Cluster expansion of a lattice gas on the Shastry–Sutherland lattice: how to share the energy among clusters

The infinite Shastry–Sutherland lattice has sites (1,−2), (−2,−1), (2,1), (−1,2), repeated with periods (6,0) and (0,6), with metric R² = x² + y². Each site has an occupation n = 0 or 1, and H = Σ V nᵢnⱼ + Σ W nᵢnⱼnₖ − Σ μ nᵢ, counting each pair once, with couplings labelled by symmetry class. W₁ acts on every image of the triangle (2,1), (−1,2), (1,4) (1 per site). W₂ acts on every image of the right triangle (1,−2), (2,1), (−1,2) (2 per site).

class | R² | example | pairs per site
1 | 8 | (4,−1) to (2,1) | 1/2
2 | 10 | (2,1) to (−1,2) | 2

Bound the ground-state energy per site, E₀, for (V₁, V₂, W₁, W₂, μ) = (5, 4, 2, −1, 13), (3, 1, 1, −1, 5) and (5, 2, 2, −1, 8).

With spatial averages θ = ⟨n⟩, P = ⟨nᵢnⱼ⟩ and T = ⟨nᵢnⱼnₖ⟩, the energy per site is E = (1/2)V₁P₁ + 2V₂P₂ + W₁T₁ + 2W₂T₂ − μθ. If a cluster's energy ε averages to E over its symmetry images, then E₀ ≥ min ε. Equal shares divide each coefficient by the number of such terms in the cluster. Optimized shares, from a linear program, move weight between terms that are congruent under the lattice's symmetries. Consistent marginals also allow differences of congruent products that are not in H, which average to zero too. Every bound is checked exactly on all states. The clusters need not be nested, and a site's letter also stands for its value.

sites | cluster | terms in θ, P₁, P₂, T₁, T₂ | states up to symmetry
5 | a (−2,−1), b (2,1), c (−1,2), d (1,4), e (4,5) | 5, 1, 4, 1, 2 | 20
8 | a (5,−4), b (1,−2), c (7,−2), d (4,−1), e (2,1), f (−1,2), g (5,2), k (1,4) | 8, 3, 8, 4, 4 | 84
9 | a (1,−2), b (−2,−1), c (4,−1), d (2,1), e (−1,2), f (5,2), g (1,4), k (−2,5), l (4,5) | 9, 2, 12, 4, 8 | 288
12 | a (2,−5), b (5,−4), c (1,−2), d (7,−2), e (−2,−1), f (4,−1), g (2,1), k (8,1), l (−1,2), m (5,2), o (1,4), p (4,5) | 12, 3, 16, 4, 16 | 1104

The 5-site cluster can be checked by hand. The table below lists its states up to symmetry, with their sums of the terms in θ, P₁, P₂, T₁, T₂, and their energies.
For (5, 4, 2, −1, 13), equal shares for (θ, P₁, P₂, T₁, T₂) are (−13/5, 5/2, 2, 2, −1), which gives ε₁ ≥ −39/5. Adding (47/30)(a + e) − (47/30)(c + d), which averages to 0, gives ε₁′ ≥ −35/6.
For (3, 1, 1, −1, 5), equal shares are (−1, 3/2, 1/2, 1, −1), which gives ε₂ ≥ −4. Adding (a + e) − (7/6)(c + d) + (1/3)b, which averages to 0, gives ε₂′ ≥ −17/6.
For (5, 2, 2, −1, 8), equal shares are (−8/5, 5/2, 1, 2, −1), which gives ε₃ ≥ −27/5. Adding (47/30)(a + e) − (47/30)(c + d), which averages to 0, gives ε₃′ ≥ −23/6.

abcde | sums of its terms | 10ε₁ | 30ε₁′ | 2ε₂ | 6ε₂′ | 10ε₃ | 30ε₃′
00000 | 0, 0, 0, 0, 0 | 0 | 0 | 0 | 0 | 0 | 0
00001 | 1, 0, 0, 0, 0 | −26 | −31 | −2 | 0 | −16 | −1
00010 | 1, 0, 0, 0, 0 | −26 | −125 | −2 | −13 | −16 | −95
00011 | 2, 0, 1, 0, 0 | −32 | −96 | −3 | −10 | −22 | −66
00101 | 2, 0, 0, 0, 0 | −52 | −156 | −4 | −13 | −32 | −96
00110 | 2, 1, 0, 0, 0 | −27 | −175 | −1 | −17 | −7 | −115
00111 | 3, 1, 1, 0, 0 | −33 | −146 | −2 | −14 | −13 | −86
01000 | 1, 0, 0, 0, 0 | −26 | −78 | −2 | −4 | −16 | −48
01001 | 2, 0, 0, 0, 0 | −52 | −109 | −4 | −4 | −32 | −49
01010 | 2, 0, 1, 0, 0 | −32 | −143 | −3 | −14 | −22 | −113
01011 | 3, 0, 2, 0, 1 | −48 | −144 | −6 | −17 | −38 | −114
01101 | 3, 0, 1, 0, 0 | −58 | −174 | −5 | −14 | −38 | −114
01110 | 3, 1, 2, 1, 0 | 7 | −73 | 1 | −9 | 17 | −43
01111 | 4, 1, 3, 1, 1 | −9 | −74 | −2 | −12 | 1 | −44
10001 | 2, 0, 0, 0, 0 | −52 | −62 | −4 | 0 | −32 | −2
10011 | 3, 0, 1, 0, 0 | −58 | −127 | −5 | −10 | −38 | −67
10111 | 4, 1, 2, 0, 0 | −39 | −117 | −3 | −11 | −19 | −57
11001 | 3, 0, 0, 0, 0 | −78 | −140 | −6 | −4 | −48 | −50
11011 | 4, 0, 2, 0, 1 | −74 | −175 | −8 | −17 | −54 | −115
11111 | 5, 1, 4, 1, 2 | −25 | −75 | −5 | −15 | −15 | −45

For (5, 4, 2, −1, 13), take vacancies only where y ≡ 1, 5 mod 9 (12-site cell). Its moments (θ, P₁, P₂, T₁, T₂) are (2/3, 1/3, 1/3, 0, 1/6), so E₀ ≤ −11/2. The table gives a lowest state of each cluster under equal shares, and its lower bounds. Gaps, in brackets, are relative to the ordering energy (a uniformly random configuration’s energy minus this one’s), −31/8 + 11/2 = 13/8. Consistent marginals gain nothing over optimized shares on these clusters.

sites | lowest state | equal | optimized
5 | 11001 | −39/5 (142%) | −35/6 (21%)
8 | 11100111 | −97/12 (159%) | −11/2
9 | 110101111 | −241/36 (74%) | −11/2
12 | 100110110111 | −151/24 (49%) | −11/2

So E₀ = −11/2. On 5 sites equal shares pick 11001, which, averaged over the cluster's symmetries, gives ⟨c⟩ = 0 but ⟨a⟩ = 1, although these are congruent.

For (3, 1, 1, −1, 5), take vacancies only where x − y ≡ 1, 11 mod 12 (8-site cell). Its moments are (3/4, 1/2, 1/2, 1/4, 1/2), so E₀ ≤ −11/4. Gaps, in brackets, are relative to the ordering energy, −7/4 + 11/4 = 1. Consistent marginals gain nothing over optimized shares on these clusters.

sites | lowest state | equal | optimized
5 | 11011 | −4 (125%) | −17/6 (8.3%)
8 | 11101111 | −25/8 (38%) | −11/4
9 | 110101111 | −143/36 (122%) | −11/4
12 | 101110110111 | −27/8 (63%) | −11/4

So E₀ = −11/4.

For (5, 2, 2, −1, 8), take particles only where 3x + y ≡ 1, 11 mod 12 (8-site cell). Its moments are (1/2, 0, 1/4, 0, 1/4), so E₀ ≤ −7/2. Gaps, in brackets, are relative to the ordering energy, −19/8 + 7/2 = 9/8. Consistent marginals gain nothing over optimized shares on these clusters.

sites | lowest state | equal | optimized
5 | 11011 | −27/5 (169%) | −23/6 (30%)
8 | 11100111 | −13/3 (74%) | −7/2
9 | 110101111 | −185/36 (146%) | −7/2
12 | 101110110111 | −9/2 (89%) | −7/2

So E₀ = −7/2.

The linear programs for the two largest clusters took 0.1 s on 9 sites and 0.4 s on 12 sites.